A wire network of nine cells at flux 1/5 per square

· 1 · · · ·
· 2 2 3 · ·
4 5 5 6 7 8
· · · 9 · ·

Equal digits mark the unit squares of one cell, and thin wires follow the cells' outlines. With f = 1/5 flux quanta per square, bound the lowest eigenvalue λ of (−i d/ds − a)², where a is the vector potential along a wire and junctions are Kirchhoff. In a superconductor, λ sets the Little–Parks shift of Tc.

Bounds are rounded outwards (lower ones down, upper ones up). Percentages come from the printed bounds.

From the picture's lower left corner, the junctions are at A(1, 3), B(2, 3), C(3, 3), D(1, 2), E(3, 2), F(4, 2), G(5, 2), H(1, 1), I(3, 1), J(4, 1), K(5, 1). A ring of length P whose flux is δ from an integer costs at least (2πδ/P)². Share out each wire's kinetic energy among rings:

cells enclosed | wires | P | flux | level | share | share×level ≥
1 | AB AB′ | 4 | 1/5 | π²/100 | 1/2 | 0.0493
2 | AB AD BC CE DE | 6 | 2/5 | 4π²/225 | 1/6 | 0.0292
3 | CE CF EF | 4 | 1/5 | π²/100 | 1/3 | 0.0328
4 | DH DH′ | 4 | 1/5 | π²/100 | 1/2 | 0.0493
5 | DE DH EI HI | 6 | 2/5 | 4π²/225 | 1/6 | 0.0292
8 | GK GK′ | 4 | 1/5 | π²/100 | 1/2 | 0.0493
9 | IJ IJ′ | 4 | 1/5 | π²/100 | 1/2 | 0.0493
1, 2 | AB′ AD BC CE DE | 8 | 3/5 | π²/100 | 1/6 | 0.0164
2, 3 | AB AD BC CF DE EF | 8 | 3/5 | π²/100 | 1/6 | 0.0164
3, 6 | CE CF EI FJ IJ | 6 | 2/5 | 4π²/225 | 1/6 | 0.0292
4, 5 | DE DH′ EI HI | 8 | 3/5 | π²/100 | 1/3 | 0.0328
7, 8 | FG FJ GK′ JK | 6 | 2/5 | 4π²/225 | 1/3 | 0.0584
6, 7, 9 | EF EI FG GK IJ′ JK | 8 | 3/5 | π²/100 | 1/3 | 0.0328
1, 2, 3, 5, 6 | AB′ AD BC CF DH FJ HI IJ | 12 | 7/5 | π²/225 | 1/3 | 0.0146
2, 4, 5, 6, 9 | AB AD BC CE DH′ EF FJ HI IJ′ | 14 | 7/5 | 4π²/1225 | 1/6 | 0.0053

No wire's shares may exceed 1 in all, and each wire collects share×level from every ring through it. The phase θ is for later.

wire | cells beside it | ℓ | θ = 2πf∫x dy | share used | cost per probability
AB | 1, 2 | 1 | 0 | 1 | 0.0493 + 0.0292 + 0.0164 + 0.0053 = 0.1002
AB′ | 1 | 3 | −2π/5 | 1 | 0.0493 + 0.0164 + 0.0146 = 0.0803
AD | 2 | 1 | −2π/5 | 1 | 0.0292 + 0.0164 + 0.0164 + 0.0146 + 0.0053 = 0.0819
BC | 2 | 1 | 0 | 1 | 0.0292 + 0.0164 + 0.0164 + 0.0146 + 0.0053 = 0.0819
CE | 2, 3 | 1 | −6π/5 | 1 | 0.0292 + 0.0328 + 0.0164 + 0.0292 + 0.0053 = 0.1129
CF | 3 | 2 | −8π/5 | 1 | 0.0328 + 0.0164 + 0.0292 + 0.0146 = 0.0930
DE | 2, 5 | 2 | 0 | 1 | 0.0292 + 0.0292 + 0.0164 + 0.0164 + 0.0328 = 0.1240
DH | 4, 5 | 1 | −2π/5 | 1 | 0.0493 + 0.0292 + 0.0146 = 0.0931
DH′ | 4 | 3 | 0 | 1 | 0.0493 + 0.0328 + 0.0053 = 0.0874
EF | 3, 6 | 1 | 0 | 1 | 0.0328 + 0.0164 + 0.0328 + 0.0053 = 0.0873
EI | 5, 6 | 1 | −6π/5 | 1 | 0.0292 + 0.0292 + 0.0328 + 0.0328 = 0.1240
FG | 7 | 1 | 0 | 2/3 | 0.0584 + 0.0328 = 0.0912
FJ | 6, 7 | 1 | −8π/5 | 1 | 0.0292 + 0.0584 + 0.0146 + 0.0053 = 0.1075
GK | 7, 8 | 1 | −2π | 5/6 | 0.0493 + 0.0328 = 0.0821
GK′ | 8 | 3 | −12π/5 | 5/6 | 0.0493 + 0.0584 = 0.1077
HI | 5 | 2 | 0 | 1 | 0.0292 + 0.0328 + 0.0146 + 0.0053 = 0.0819
IJ | 6, 9 | 1 | 0 | 1 | 0.0493 + 0.0292 + 0.0146 = 0.0931
IJ′ | 9 | 3 | 2π/5 | 1 | 0.0493 + 0.0328 + 0.0053 = 0.0874
JK | 7 | 1 | 0 | 2/3 | 0.0584 + 0.0328 = 0.0912

The cheapest wire bounds the whole, so λ ≥ 0.0803, set by AB′. From above, London's trial state has constant modulus. If its phase winds (0, 0, 0, 0, 1, 0, 0, 0, 0) times around the cells, its loop currents 2πj obey Kirchhoff's equations, with lengths as resistances and winding − flux as the source:

4j₁ − j₂ = −1/5
−j₁ + 6j₂ − j₃ − 2j₅ = −2/5
−j₂ + 4j₃ − j₆ = −1/5
4j₄ − j₅ = −1/5
−2j₂ − j₄ + 6j₅ − j₆ = 1 − 2/5
−j₃ − j₅ + 4j₆ − j₇ − j₉ = −1/5
−j₆ + 4j₇ − j₈ = −1/5
−j₇ + 4j₈ = −1/5
−j₆ + 4j₉ = −1/5

Thus j ≈ (−0.0693, −0.0772, −0.0952, −0.0373, 0.0508, −0.1037, −0.0943, −0.0736, −0.0759), and Σj×(right side) ≈ 0.1712. Times 4π², over the total length 30, this gives λ ≤ 0.2253. The windings (0, 1, 0, 0, 0, 0, 0, 0, 0) give the next-lowest value, 0.2377.

Solving on each wire gives an exact count. The levels below k² number Σ⌊kℓ/π⌋ plus the negative pivots of the Hermitian matrix with diagonal Σ cot kℓ and off-diagonals −Σexp(iθ)/sin kℓ.

Here every kℓ is below π, so only the pivots count.

k | pivots, A to K | count
0.4273 | 4.69, 2.88, 3.24, 3.06, 5.58, 5.43, 3.62, 0.538, 1.53, 1.14, 0.033 | 0
0.4274 | 4.69, 2.88, 3.24, 3.05, 5.58, 5.43, 3.62, 0.535, 1.52, 1.10, −0.010 | 1

The count gives 0.182585 ≤ λ ≤ 0.182671. The rings reach 44% of that upper bound, and London's exceeds it by 23%.

The three methods at this and other fields:

flux f | rings' bound, best shares | λ | London's bound | windings
1/12 | 0.0362 | 0.0630 to 0.0631 | 0.0650 | (0, 0, 0, 0, 0, 0, 0, 0, 0)
1/6 | 0.0886 | 0.147 to 0.148 | 0.183 | (0, 0, 0, 0, 1, 0, 0, 0, 0)
1/5 | 0.0861 | 0.182585 to 0.182671 | 0.226 | (0, 0, 0, 0, 1, 0, 0, 0, 0)
1/4 | 0.116 | 0.218 to 0.219 | 0.302 | (0, 1, 0, 0, 1, 0, 0, 0, 0)
1/3 | 0.0823 | 0.269 to 0.270 | 0.367 | (0, 1, 0, 0, 1, 0, 1, 0, 0)
5/12 | 0.0503 | 0.304 to 0.305 | 0.409 | (0, 1, 0, 0, 1, 1, 0, 0, 0)
1/2 | 0.126 | 0.340 to 0.341 | 0.472 | (0, 1, 1, 1, 1, 0, 1, 0, 1)